The vertical singlet–triplet gap of H₃CP, by partitioning

H₃CP has C–P in that order along the threefold axis z, and one H in the yz plane. It has C–H = 1.10 Å, C–P = 1.85 Å and ∠HCP = 111°. Ĥ is the Coulomb Hamiltonian of 8 electrons (16 more are frozen) in 8 orbitals: 2e⁴ 7a₁² 3e² of Hartree–Fock (ROHF) in cc-pVDZ, and the lowest 3 of the 4 virtual combinations closest to the STO-3G space. Its rounded integrals define a finite-basis problem, not the continuum one. Energies are in mEh, with totals counted from E(ROHF) = −380.320 Eh. The spin-averaged Fock levels are 2e −569 (52% on C), 7a₁ −424 (60% on P), 3e −133 (98% on P), 8a₁ 439 (57% on P) and 4e 624 (52% on H). Percentages are uncertified weights of orbitals on sets of like atoms and, below, of vectors in excitations i → a of the ROHF determinant (only the largest are listed). The active orbitals are then relaxed to minimize the mean energy of the two states below (CASSCF), and keep their names.

Bound G = E(triplet) − E(singlet) between the lowest states of each spin in these orbitals (labels in Cs), from growing sets of perturbatively selected configurations. Bounds are rounded outwards. Widths are taken from the printed bounds; other table entries, intermediate steps and diagnostics use unrounded values.

As an exception, the bounds on G come from the printed bounds on the two energies. The Ritz bound U is rounded up.

Each set starts from the heaviest configuration in its spin's lowest state, as found by an untimed diagonalization. The kept configurations give a Ritz bound U, with residual r. Replacing Ĥ's block among the others by anything smaller gives a lower bound, as a small Schur complement. Two choices are a flat floor q, and a scaled diagonal U + κ(D − U), with D each configuration's mean energy. The best q and κ are found from that whole block, and proved by Cholesky factorizations. For small r, the scaled bound is usually about U − e₂/κ, where e₂ = Σr²/(D − U) is the second-order correction.

The singlet (900 ¹A′ states) starts from another filling of 3e². Left outside is a state that is 97% other fillings of 3e², too low for a useful κ. With a residual norm of 282.66 and q = 23, the flat bound is 46.11 − √(23.11² + 282.66²) ≈ −237.5.
kept | ms | U | ‖r‖ | q | flat bound | e₂ | κ | scaled bound | state that limits κ
1 | 290 | 69.3 | 283 | 23 | −237.5 | – | – | – | 97% other fillings of 3e²
6 | 500 | 35.9 | 233 | 179 | −165.4 | 35.2 | 0.57 | −30.1 | 87% 7a₁ → 3e
20 | 460 | 9.8 | 109 | 179 | −58.2 | 6.63 | 0.60 | −1.9 | 70% 7a₁ → 3e
67 | 370 | 4.0 | 51.7 | 179 | −33.9 | 1.21 | 0.61 | 1.8 | 85% 7a₁ → 3e
175 | 590 | 2.91 | 17.8 | 677 | 2.36 | 0.113 | 0.73 | 2.74 | 27% 7a₁ 3e² → 8a₁ 4e²
405 | 1000 | 2.807 | 4.37 | 733 | 2.776 | 0.00697 | 0.75 | 2.796 | 25% 2e 7a₁ 3e² → 8a₁ 4e³
With 175 kept, the scaled bound is 0.060 under the uncertified 2.800, and the flat one 0.44. Plain U − e₂ is no bound: with 20 kept it gives 3.17, above that 2.800.

The triplet (1192 ³A″ states) starts from ROHF's occupations. Its largest second-order terms are 26.5 (2e² → 4e²), 16.0 (2e 7a₁ → 8a₁ 4e) and 8.89 (7a₁² → 8a₁²). With a residual norm of 279.05 and q = 123, the flat bound is 61.77 − √(61.23² + 279.05²) ≈ −224.0.
kept | ms | U | ‖r‖ | q | flat bound | e₂ | κ | scaled bound | state that limits κ
1 | 1400 | 0.6 | 279 | 123 | −224.0 | 53.6 | 0.54 | −88.5 | 90% 7a₁ → 3e
11 | 990 | −17.1 | 207 | 123 | −175.3 | 28.0 | 0.57 | −65.3 | 89% 7a₁ → 3e
29 | 950 | −26.4 | 165 | 123 | −135.7 | 16.1 | 0.58 | −53.8 | 88% 7a₁ → 3e
101 | 1500 | −41.1 | 58.4 | 123 | −77.0 | 1.47 | 0.60 | −43.7 | 87% 7a₁ → 3e
231 | 1100 | −42.46 | 17.2 | 128 | −53.93 | 0.109 | 0.62 | −42.65 | 86% 7a₁ → 3e
538 | 2100 | −42.559 | 3.76 | 592 | −42.586 | 0.00515 | 0.74 | −42.568 | 63% 2e 7a₁ → 3e²
With 231 kept, the scaled bound is 0.086 under the uncertified −42.564, and the flat one 11. Ignoring the signs outside the kept 231, as Gershgorin's discs do, would cut κ from 0.62 to 0.36.

Factorizations show that no other symmetry of either spin in this space falls below its bound. Row by row, with the better lower bound, G lies in [−157.8, 238.1], [−101.2, 13.0], [−63.6, −24.5], [−47.7, −42.9], [−45.56, −45.20] and [−45.375, −45.355]. The last is [−1.2348, −1.2341] eV, with a width of 0.044% of the uncertified |G| = 45.36 mEh. In this space the triplet is lower, as row 3 is the first to show.

Varying C–P, with new orbitals and about 45% kept:
C–P | singlet | energy | triplet | energy | G
1.60 Å | ¹A′, 98% other fillings of 3e² | [42.839, 42.861] | ³A″, 98% ROHF's occupations | [−1.274, −1.261] | [−44.135, −44.100]
1.85 Å | ¹A′, 97% other fillings of 3e² | [2.796, 2.807] | ³A″, 97% ROHF's occupations | [−42.568, −42.559] | [−45.375, −45.355]
2.20 Å | ¹A′, 96% other fillings of 3e² | [19.385, 19.392] | ³A″, 96% ROHF's occupations | [−27.901, −27.895] | [−47.293, −47.280]
2.50 Å | ¹A′, 93% other fillings of 3e² | [47.450, 47.453] | ³A″, 92% ROHF's occupations | [−2.331, −2.326] | [−49.784, −49.776]
3.00 Å | ¹A′, 83% other fillings of 3e² | [84.359, 84.361] | ³A″, 74% ROHF's occupations | [27.114, 27.117] | [−57.247, −57.242]

So G falls at each step from 1.60 Å to 3.00 Å.